Lehmann's bounds on three ¹Σ⁺ levels of CH₃⁷⁺ (line, R = 1 bohr)

Two electrons move in the continuum around fixed nuclei: H(1), C, H(2) and H(3) lie on a line in that order, with spacing R, where R = 1. In atomic units Ĥ = h₁ + h₂ + 1/r₁₂, with h = −∇²/2 − 1/r_H(1) − 6/r_C − 1/r_H(2) − 1/r_H(3). Energies omit the nuclear repulsion, 1/1 + 2·6/1 + 1/2 + 6/2 + 1/3 ≈ 16.833. The point group is C∞v, of whose rotations about the z axis only multiples of 45° are used to sort the states. In the sector ¹Σ⁺ (totally symmetric), the levels are E₀ ≤ E₁ ≤ …, with each multiplet counted once. Enclose the lowest few together.

Energy bounds are rounded outwards (lower ones and ρ down, upper ones up), and certified gaps are rounded up. Heights above E₀ and their percentages come from the printed bounds.

The states of h below −3.3 are counted by the eigenvalues above 1 of its Birman–Schwinger kernel. Expanding that in 1540 Sturmians, with a bound on the rest, shows that eigenvalue number 15 is at most 0.938, so there are only 14: 6×σ + 3×π + δ. Gaussian orbitals |i⟩ approximate those, and 7×σ + 3×π + δ more, marked °, allow for correlation. Bounds on their residuals prove h ≥ Σ eᵢ|i⟩⟨i| − 3.3(1 − P), where P projects on all 29. These are the main ones used below, with their radius about the centre of charge, their mean inverse distance from each kind of centre (which shows where they sit) and their e:

orbital | √⟨r²⟩ | ⟨1/r_H(1)⟩ | ⟨1/r_C⟩ | ⟨1/r_H(2)⟩ | ⟨1/r_H(3)⟩ | e
1σ | 0.364 | 1.00 | 6.00 | 1.00 | 0.50 | −20.505
2σ | 0.849 | 0.90 | 1.48 | 1.58 | 0.67 | −7.484
3σ | 1.09 | 1.37 | 1.56 | 0.80 | 0.46 | −6.928
4σ | 1.5 | 0.62 | 0.90 | 1.18 | 1.14 | −4.672
5σ | 1.7 | 0.95 | 0.84 | 0.80 | 0.63 | −4.021
6σ | 2.1 | 0.78 | 0.82 | 0.50 | 0.36 | −3.473
7σ° | 1.4 | 0.95 | 1.17 | 0.96 | 0.74 | −2.453

Without repulsion a configuration has its bare energy, the sum of its e. A state with an electron outside P is only known to lie above −20.505 − 3.3 = −23.805, a ceiling on every bound from these orbitals. Bazley's projection restores part of the repulsion: by Cauchy–Schwarz, 1/r₁₂ is at least the operator that is (Q r₁₂ Q)⁻¹ on a set Q of configurations and 0 elsewhere, so that replacement lowers every level.

Alone in Q, a configuration is lifted by 1/⟨r₁₂⟩, which is less than its true ⟨1/r₁₂⟩, while the others stay at their bare energies. The lowest few are:

sector | configuration | bare | ⟨r₁₂⟩ | bare + 1/⟨r₁₂⟩ | ⟨1/r₁₂⟩
¹Σ⁺ | (1σ)² | −20.505 − 20.505 = −41.010 | 0.3646 | −38.27 | 3.75
¹Σ⁺ | 1σ 2σ | −20.505 − 7.484 = −27.989 | 0.8629 | −26.83 | 1.52
¹Σ⁺ | 1σ 3σ | −20.505 − 6.928 = −27.433 | 0.9621 | −26.39 | 1.47
¹Σ⁺ | 1σ 4σ | −20.505 − 4.672 = −25.177 | 1.490 | −24.51 | 0.888
¹Σ⁺ | 1σ 5σ | −20.505 − 4.021 = −24.526 | 1.566 | −23.89 | 0.850
¹Σ⁺ | 1σ 6σ | −20.505 − 3.473 = −23.978 | 1.861 | −23.44 | 0.785
¹Σ⁺ | 1σ 7σ° | −20.505 − 2.453 = −22.958 | 1.323 | −22.20 | 1.17

That projection supplies a ρ ≤ Eₙ. Take the lowest n Ritz functions ψ of K correlated Gaussians, with upper bounds λ and residuals r = (Ĥ − λ)ψ. If their matrix of (Ĥ − x)(Ĥ − ρ) has k negative eigenvalues, then at least k levels lie between x and ρ, so Eₙ₋ₖ > x. That is Lehmann's bound. Even with half its kinetic energy, h is certified to stay above −42. So with T the electrons' kinetic energy and any s > 0, Ĥ + c ≥ (T + s)/2 for c = 84 + s/2. Dividing the product by Ĥ + c gives a weighted bound, in which (ρ + c)μ takes the place of ‖r‖² when x is near λ, for a certified μ ≥ 2⟨r|(T + s)⁻¹|r⟩. For comparison, "one by one" estimates the gap from applying that to single functions from the top down, each taking as its ρ the better of the result for the level above and Bazley's bound on it.

¹Σ⁺ has 13·14/2 (σ⊗σ) + 6·7/2 (π⊗π) + 2·3/2 (δ⊗δ) = 115 configurations. With Q made from the lowest orbitals:

orbitals | size of Q | E₀ ≥ | E₁ ≥ | E₂ ≥ | E₃ ≥
1 | 1 | −38.268 | −27.989 | −27.433 | −25.177
2 | 3 | −38.257 | −27.433 | −26.824 | −25.177
3 | 6 | −38.181 | −26.827 | −26.337 | −25.177
5 | 7 | −38.176 | −26.826 | −26.331 | −25.177
7 | 16 | −38.163 | −26.767 | −26.327 | −24.465
14 | 28 | −38.141 | −26.762 | −26.276 | −24.464
20 | 66 | −38.047 | −26.700 | −26.199 | −24.389
29 | 115 | −37.672 | −26.625 | −26.102 | −24.351

Take n = 3, ρ = −24.351, s = 20 and c = 94. In brackets is each Ritz value's gap to its weighted lower bound, with both rounded outwards:

K | λ₀ | λ₁ | λ₂ | seconds
12 | −37.326 (2.005) | −26.334 (12.068) | −25.806 (11.749) | 0.7
24 | −37.390 (0.246) | −26.529 (3.133) | −26.009 (2.796) | 1.5
48 | −37.406 (0.034) | −26.580 (0.450) | −26.044 (0.508) | 3.6
96 | −37.4082 (0.0049) | −26.587 (0.055) | −26.050 (0.058) | 10
192 | −37.40858 (0.00032) | −26.5878 (0.0049) | −26.0514 (0.0066) | 36
384 | −37.408600 (0.000084) | −26.58786 (0.00077) | −26.05155 (0.00091) | 130

At K = 384, the certified gaps compare with the estimates from the matrix's diagonal alone:

level | ‖r‖²/(ρ − λ) | unweighted gap | μ(ρ + c)/(ρ − λ) | weighted gap | one by one
E₀ | 7.94/13.057600 ≈ 0.61 | 0.62 | 1.56×10⁻⁵·69.649/13.057600 ≈ 8.3×10⁻⁵ | 0.000084 | 9.7×10⁻⁵
E₁ | 7.21/2.23686 ≈ 3.2 | 3.5 | 2.46×10⁻⁵·69.649/2.23686 ≈ 0.00077 | 0.00077 | 0.0031
E₂ | 6.57/1.70055 ≈ 3.9 | 3.7 | 2.20×10⁻⁵·69.649/1.70055 ≈ 0.00090 | 0.00091 | 0.00090

level | leading configurations (uncertified) | best enclosure | height above E₀
E₀ | (1σ)² 99% | [−37.408684, −37.408600] | —
E₁ | 1σ 2σ 96% | [−26.58863, −26.58786] | [10.819970, 10.820824] (±0.0039%)
E₂ | 1σ 3σ 96% | [−26.05246, −26.05155] | [11.356140, 11.357134] (±0.0044%)